Two electrons in a prolate quantum dot

Two electrons in a trap with frequencies 1.8, 1.8 and 1 have the relative Hamiltonian H = p² + ¼[3.24(x² + y²) + z²] + λ/r on ℝ³, in oscillator units, with λ = 9. E₁ ≤ E₂ ≤ … are its triplet levels that are odd in z, with angular momentum 2 about that axis.

Bounds, including ρ, are rounded outwards (lower ones down, upper ones up). Gaps come from the printed numbers.

At λ = 0, the levels (i + ½) + 1.8(j + 1), with i odd and j = 2, 4, …, begin with 6.9 at (1, 2), 8.9 at (3, 2), 10.5 at (1, 4), 10.9 at (5, 2), 12.5 at (3, 4), 12.9 at (7, 2) and 14.1 at (1, 6). The tangent 9/r ≥ 13.5/2.99 − 4.5r²/2.99³ takes 0.6734 off each squared trap frequency, leaving modes 0.5715 and 1.6021. So E₁ ≥ 10.178 from 4.5151 + 1.5 × 0.5715 + 3 × 1.6021 and E₂ ≥ 11.321 from 4.5151 + 3.5 × 0.5715 + 3 × 1.6021.

Trial functions are rᵏ Y(l, m = 2) exp(−0.325r²), with θ the angle from the z axis and |l| ≤ k ≤ D. H sends rᵏ to [l(l + 1) − k(k + 1)]rᵏ⁻² + λrᵏ⁻¹ + (1.3k + 1.95)rᵏ + (0.3875 − 0.56 cos²θ)rᵏ⁺², and between l = 3, 5 and 7, cos²θ has diagonal 1/3, 17/39, 103/221 and couplings √(4/99) and √(96/1859).

Levels rise with λ, and if Eₙ₊₁ ≥ ρ, a state with mean η < ρ and variance σ² proves Eₙ ≥ η − σ²/(ρ − η). So start from E₇ ≥ 14.1, and raise λ while the Ritz value of E₆ (D = 28) stays under that.
λ | Ritz values just below η | η − σ²/(ρ − η) | from here on
3.75 | 10.23, 11.92, 12.10, 13.71 | 14.0008 − (1.2×10⁻⁸)/(14.1 − 14.0008) | E₆ ≥ 14
4.5 | 8.77, 10.49, 12.19, 12.35 | 13.9478 − (1.2×10⁻¹⁰)/(14 − 13.9478) | E₅ ≥ 13.947
9 | 10.47, 11.99, 13.62 | 13.8771 − (3.4×10⁻¹⁰)/(13.947 − 13.8771) | E₄ ≥ 13.877

At λ = 9, take ρ = 13.877. On the lowest three Ritz vectors, each negative eigenvalue μ of H − ρ against (H − ρ)² gives one of Lehmann's lower bounds ρ + 1/μ, from E₃ down. E₁'s gap is relative to its Coulomb shift 3.57.
D | functions | E₃ | E₂ | E₁ | σ² for E₁ | gap | time
6 | 6 | [11.53, 14.05] | [10.39, 12.66] | ≤ 10.561 | 0.32 | – | 7 ms
8 | 12 | [11.87, 13.78] | [10.98, 12.15] | [10.454, 10.482] | 0.071 | 0.78% | 10 ms
12 | 30 | [13.10, 13.64] | [11.973, 11.995] | [10.46941, 10.46974] | 0.00094 | 0.0092% | 20 ms
16 | 56 | [13.601, 13.617] | [11.99108, 11.99123] | [10.4696525, 10.4696539] | 4.4×10⁻⁶ | 3.9×10⁻⁵% | 30 ms
24 | 132 | [13.61589107, 13.61589166] | [11.991209239, 11.991209242] | [10.469653611, 10.469653612] | 2.4×10⁻¹¹ | 2.8×10⁻⁸% | 80 ms
For E₁ alone, ρ = 11.321 would have served too. E₁'s trial state has weights 0.7645, 0.2075, 0.0258, 0.0021, 0.0001 in l = 3, 5, 7, 9, 11, and under 0.0001 in each other l.